Weighted Anderson clusters for the spin-(½, 3/2, 3/2, ½) Heisenberg chain of linked tetrahedra

Each cell n ∈ ℤ has spins aₙ, bₙ, cₙ and dₙ of lengths ½, 3/2, 3/2 and ½ (ħ = 1), and

H = Σₙ [−aₙ·bₙ − aₙ·cₙ − aₙ·dₙ − bₙ·cₙ − bₙ·dₙ − cₙ·dₙ + 0.5 dₙ·aₙ₊₁].

Bound the ground-state energy per cell, e, by sharing each coupling among its copies in a finite cluster, equally and then optimally.

Gaps and percentage ranges come from the printed, rounded bounds, and the ranges are rounded outwards (lower ends down, upper ends up).

If the translates of K add up to H, then e is at least K's lowest level. All bounds are verified and rounded outwards. On the consecutive sites a₁, b₁, c₁, d₁, a₂ (written a₁…a₂), equal shares give

K = −a₁·b₁ − a₁·c₁ − a₁·d₁ − b₁·c₁ − b₁·d₁ − c₁·d₁ + (1/2) d₁·a₂.

For total spin 7/2, with a₁ + b₁, a₁ + b₁ + c₁ and a₁ + b₁ + c₁ + d₁ of lengths (1, 5/2, 3), (2, 5/2, 3), (2, 7/2, 3) or (2, 7/2, 4), the matrix is [[−11/8, 0, 0, 0], [0, −11/8, 0, 0], [0, 0, −51/32, 3√7/32], [0, 0, 3√7/32, −181/32]]. The sectors of K begin at 3.214 for total spin ½ (6 multiplets), 1.285 for 3/2 (8), −1.686 for 5/2 (7), −(29 + 2√67)/8 ≈ −5.6713 for 7/2 (4) and −5.375 for 9/2 (1). So e ≥ −5.672.

On a₁…b₂, equal shares give

K = −(1/2) (a₁·b₁ + a₂·b₂) − a₁·c₁ − a₁·d₁ − b₁·c₁ − b₁·d₁ − c₁·d₁ + (1/2) d₁·a₂.

The lowest sectors of K begin at −5.669 for total spin 2 (25 multiplets), −5.630 for 3 (20), −5.575 for 4 (12) and −5.495 for 5 (5). So e ≥ −5.669.

The lowest multiplet has ⟨a₁·b₁⟩ = 0.750 and ⟨a₂·b₂⟩ = 0.746. To first order, moving part of a negative coupling to a copy with a lower mean raises the level. Optimizing and rounding gives

K = 0.99 a₁·b₁ − 1.99 a₂·b₂ − a₁·c₁ − a₁·d₁ − b₁·c₁ − b₁·d₁ − c₁·d₁ + 0.5 d₁·a₂.

The lowest sectors of K begin at −5.656 for total spin 1, −5.665 for 2, −5.621 for 3 and −5.560 for 4. So e ≥ −5.665.

Matrix-product states of bond dimension χ give e ≤ −5.635 (χ = 2), −5.642 (χ = 4), −5.644 (χ = 8) and −5.645 (χ = 16 to 48). For 9 of the 16 clusters tried, picked by their results, the table has the lower bound with equal shares, that level's total spin, and the bound with optimized shares. A gap is the distance to −5.645 as a fraction of |e| ≈ 5.645.

cluster | spins | states | equal shares | total spin | gap | optimized | gap | time
a₁…a₂ | 5 | 128 | −5.672 | 7/2 | 0.48% | −5.672 | 0.48% | 0.02 s
d₁…a₃ | 6 | 256 | −5.665 | 3 | 0.35% | −5.665 | 0.35% | 0.02 s
c₁…a₃ | 7 | 1024 | −5.665 | 3/2 | 0.35% | −5.665 | 0.35% | 0.09 s
a₁…d₂ | 8 | 4096 | −5.672 | 0 | 0.48% | −5.665 | 0.35% | 0.1 s
b₁…a₃ | 8 | 4096 | −5.666 | 0 | 0.37% | −5.665 | 0.35% | 0.4 s
c₁…b₃ | 8 | 4096 | −5.665 | 0 | 0.35% | −5.665 | 0.35% | 0.4 s
d₁…c₃ | 8 | 4096 | −5.666 | 0 | 0.37% | −5.665 | 0.35% | 0.4 s
a₁…a₃ | 9 | 8192 | −5.666 | ½ | 0.37% | −5.661 | 0.28% | 1 s
d₁…a₄ | 10 | 16384 | −5.664 | 0 | 0.34% | −5.661 | 0.28% | 3 s

So −5.661 ≤ e ≤ −5.645. The lower bound comes from the row d₁…a₄, whose shares are listed below.

On d₁…a₄, the rounded shares below, listed from left to right, prove e ≥ −5.661. At the optimum, some state of the lowest level gives all copies of a term one mean. The means are uncertified.

term | copies' means at equal shares | new shares | common mean at the optimum | trial state
aₙ·bₙ | 0.75, 0.75 | −0.06, −0.94 | 0.748 | 0.748
aₙ·cₙ | 0.75, 0.75 | −0.06, −0.94 | 0.748 | 0.748
aₙ·dₙ | 0.25, 0.25 | −0.5, −0.5 | 0.249 | 0.248
bₙ·cₙ | 2.25, 2.25 | −0.5, −0.5 | 2.250 | 2.250
bₙ·dₙ | 0.75, 0.75 | −0.95, −0.05 | 0.748 | 0.748
cₙ·dₙ | 0.75, 0.75 | −0.95, −0.05 | 0.748 | 0.748
dₙ·aₙ₊₁ | −0.35, −0.33, −0.35 | 0.03, 0.44, 0.03 | −0.338 | −0.309

The classical energy is −5.625, so fluctuations deepen it by 0.3 to 0.7%. Linear spin-wave theory gives −5.6442, above [−5.661, −5.645].

With coupling J on dₙ·aₙ₊₁, the cluster a₁…b₂ has these rounded best shares. The upper bounds use χ ≤ 16.

J | equal-share bound | shares of aₙ·bₙ | e ≥ | e ≤
0.25 | −5.582 | 0.995, −1.995 | −5.5804 | −5.5705
0.75 | −5.763 | 0.99, −1.99 | −5.754 | −5.725
1 | −5.862 | 0.98, −1.98 | −5.847 | −5.808
1.5 | −6.077 | 0.98, −1.98 | −6.045 | −5.989